Boundary terms in a cluster bound for the Hubbard model on the kagome lattice at n = 1

Spin-½ electrons move on an infinite two-dimensional lattice with sites A, B and C in each cell. Each cell's bonds, with the far end's cell offset in brackets, are A–B, A–C, B–C, B–A(1,0), C–A(0,1), B–C(1,−1). Each site has four bonds.

  H = −Σ_bonds t T_ij + Σ_sites U d_i,

with T_ij = Σ_σ (c†_iσ c_jσ + h.c.), n_i = n_i↑ + n_i↓ and d_i = n_i↑ n_i↓. Here t = 1 and U = 4. There is n = 1 electron per site, and e is the ground-state energy per site.

Take the cluster A01 B01 C01 A02 C10 A11, with sites numbered 1 to 6 in that order. Sites are named by position, so B10 is site B of cell (1,0). Which equalities between the means of equivalent operators raise its lower bound on e most, starting from equal weights?

Bounds are rounded outwards (lower ones down, upper ones up). Gaps and percentages come from the printed numbers.

Averaging a ground state over the lattice's symmetries keeps its energy and gives equivalent terms equal means. All sites are equivalent. So if a cluster operator h has the same total coefficient, for each type of term, as one cell of H − μ Σ n_i, then 3e − 3μ = ⟨h⟩, which is at least the lowest level λ of h over all sectors of particle number and Sᶻ. Each bound has its own best μ, and a cluster's means refer to a mixture of the lowest states of h with the right density. The cluster has the bonds 12 13 23 25 26 34 56. Equal weights give
  h = −(6/7)(T_12 + T_13 + T_23 + T_25 + T_26 + T_34 + T_56) + 2(d_1 + d_2 + d_3 + d_4 + d_5 + d_6) − μ[0.5(n_1 + n_2 + n_3 + n_4 + n_5 + n_6)],
and e ≥ −1.3957 at μ ≈ 2.11. The largest sector has 400 states. Some of the means that should agree are (uncertified)
  d_1 0.208, d_2 0.143, d_3 0.200, d_4 0.293, d_5 0.104, d_6 0.104;
  T_12 1.359, T_13 0.723, T_23 0.677, T_25 0.734, T_26 0.734, T_34 1.539, T_56 1.575;
  n_1 1.082, n_2 0.890, n_3 1.043, n_4 1.235, n_5 0.875, n_6 0.875.

Upper bounds come from trial states. Uncorrelated sites, filled at random so as to minimize just the on-site terms, have energy 0. A Hartree–Fock state with no appreciable local spins and about equal densities on all sites gives e ≤ −0.7286. Separate strips holding 8/9 of the bonds, in matrix-product states of bond dimension 120, give e ≤ −0.7896. A gap is the distance from a lower bound to −0.7896, relative to the energy 0.7896 gained over the uncorrelated sites.

If operators F and G are equivalent in the lattice, a multiple of F − G may be added to h, and the best one forces ⟨F⟩ = ⟨G⟩. We write X_ij = Σ_σ (c†_iσ c_jσ + h.c.) n_i,−σ and Y_ij = Σ_σ (c†_iσ c_jσ + h.c.)(n_i,−σ − n_j,−σ)². For the five types of operator whose means disagree most, among simple ones on up to three orbitals, imposing just the most violated relation gives
  n_1 T_34 − n_5 T_23, with mean 1.134: e ≥ −1.3273;
  n_1 T_56 − n_6 T_13, with mean 1.076: e ≥ −1.3328;
  Y_56 − Y_13, with mean 0.965: e ≥ −1.3249;
  T_56 − T_23, with mean 0.898: e ≥ −1.3016;
  n_3 T_12 − n_5 T_26, with mean 0.898: e ≥ −1.3547.
Each step below makes such trials and keeps the best, reoptimizing all coefficients. An arrow is a translation, and ~ another symmetry.
step | F | G | their sites | ⟨F⟩, ⟨G⟩ before | both after | lower bound | its rise as a share of the starting gap
1 | T_56 | T_23 | C10 A11 ~ B01 C01 | 1.575, 0.677 | 1.020 | −1.3016 | 16%
2 | Y_34 | Y_13 | C01 A02 ~ A01 C01 | 1.031, 0.395 | 0.771 | −1.2830 | 3.1%
3 | n_4 | n_2 | A02 ~ B01 | 1.179, 0.876 | 0.999 | −1.2569 | 4.3%
4 | Y_34 | Y_23 | C01 A02 ~ B01 C01 | 0.811, 0.429 | 0.633 | −1.2430 | 2.3%
5 | n_6 T_25 | n_5 T_26 | A11 B01 C10 ~ C10 B01 A11 | 0.847, 0.630 | 0.739 | −1.2430 | 0%
6 | T_24 | T_15 | B01 A02 ~ A01 C10 | −0.079, −0.457 | −0.110 | −1.2423 | 0.1%
7 | n_6 T_14 | n_4 T_16 | A11 A01 A02 ~ A02 A01 A11 | −0.443, −0.744 | −0.569 | −1.2367 | 0.9%
8 | n_6 d_3 | n_2 d_4 | A11 C01 ~ B01 A02 | 0.188, 0.074 | 0.140 | −1.2235 | 2.2%
9 | T_34 | T_25 | C01 A02 ~ B01 C10 | 0.986, 0.852 | 0.923 | −1.2178 | 0.9%
10 | n_4 d_2 | n_3 d_6 | A02 B01 ~ C01 A11 | 0.221, 0.109 | 0.175 | −1.2030 | 2.4%
11 | X_62 | X_34 | A11 B01 ~ C01 A02 | 0.551, 0.402 | 0.480 | −1.1961 | 1.1%
12 | n_6 T_35 | n_3 T_16 | A11 C01 C10 ~ C01 A01 A11 | −0.582, −0.731 | −0.695 | −1.1940 | 0.3%

At step 3 the largest mismatch, 0.446 between n_4 T_13 and n_5 T_23, would have gained 0.0120, against 0.0261 for the one kept. Steps 2, 4, 5, 6, 7, 8, 10, 11 and 12 bring in operators that h did not contain. Rounded to three decimals, the final certificate, at μ = 2.837, adds to h
  0.203(T_56 − T_23) + 0.027(Y_34 − Y_13) + (n_4 − n_2) + 0.1(Y_34 − Y_23) + 0.196(n_6 T_25 − n_5 T_26) + 0.222(T_24 − T_15) + 0.114(n_6 T_14 − n_4 T_16) + 1.411(n_6 d_3 − n_2 d_4) + 0.429(T_34 − T_25) + 1.052(n_4 d_2 − n_3 d_6) + 0.325(X_62 − X_34) + 0.086(n_6 T_35 − n_3 T_16).
With 0, 1, 2, … electrons the lowest levels are about 0.00, −4.40, −8.34, −10.20, −11.70, −12.080, −12.093, −12.086, −11.86, −11.16, −10.05, −8.24, −5.02. The proved minimum gives e ≥ [−12.0932 + 2.837 × 3]/3 ≥ −1.1941. A separate certificate, not shown, has less rounded coefficients, and its own minimum over all particle numbers gives −1.1940.

Optimizing the weights of H's terms imposes 16 relations and gives −1.1750. Whole families, with S_i the spin at i, P_ij = c†_i↑ c†_i↓ c_j↓ c_j↑ + h.c., S_ij = ½ c†_i σ c_j + h.c. (σ being the Pauli matrices) and R_kij = c†_k↑ c†_k↓ (c_i↓ c_j↑ + c_j↓ c_i↑) + h.c., add to that:
family | more relations | lower bound | share of that gap closed
+ S_k·S_ij | 35 | −1.1562 | 4.9%
+ X_ij | 24 | −1.1576 | 4.5%
+ R_kij | 35 | −1.1604 | 3.8%
+ n_k T_ij | 35 | −1.1611 | 3.6%
+ d_k T_ij | 35 | −1.1625 | 3.2%
+ n_i d_j | 24 | −1.1637 | 2.9%
+ d_i d_j | 10 | −1.1664 | 2.2%
+ P_ij | 10 | −1.1668 | 2.1%
+ d_k S_i·S_j | 35 | −1.1675 | 1.9%
+ n_i n_j | 10 | −1.1682 | 1.8%
+ n_k S_i·S_j | 35 | −1.1684 | 1.7%
+ S_i·S_j | 10 | −1.1688 | 1.6%
+ T_ij | 4 | −1.1689 | 1.6%
+ Y_ij | 10 | −1.1693 | 1.5%
+ n_k n_i n_j | 10 | −1.1694 | 1.5%
+ the families on up to two orbitals together | 102 | −1.1532 | 5.7%
The first eight families' largest mismatches at the optimized weights are S_6·S_14 0.140 against S_4·S_16 −0.018; X_53 −0.192 against X_41 −0.422; R_413 −0.063 against R_134 −0.187; n_1 T_24 0.109 against n_3 T_15 −0.404; d_1 T_24 0.049 against d_3 T_15 −0.050; n_3 d_5 0.151 against n_1 d_4 0.132; d_3 d_4 0.013 against d_5 d_6 0.00005; P_12 0.077 against P_34 0.042.
The last row took 38 s from a warm start, and the twelve chosen relations reach 83% of its gain over their starting point.

The gap 0.3636 of the best bound splits among the terms of H by the difference of their uncertified means:
term | coefficient per site | mean in the bound | in the best trial state | part of the gap
d_i | 4 | 0.17246 | 0.14633 | −0.1045
T_ij | −2 | 0.92152 | 0.68748 | 0.4681

Result: −1.1532 ≤ e ≤ −0.7896, a gap of 46%. The lower bound comes from adding the families on up to two orbitals together, by a separate certificate that is not shown. The best mean-field energy found, −0.7286, is too high by 0.0610 to 0.4246.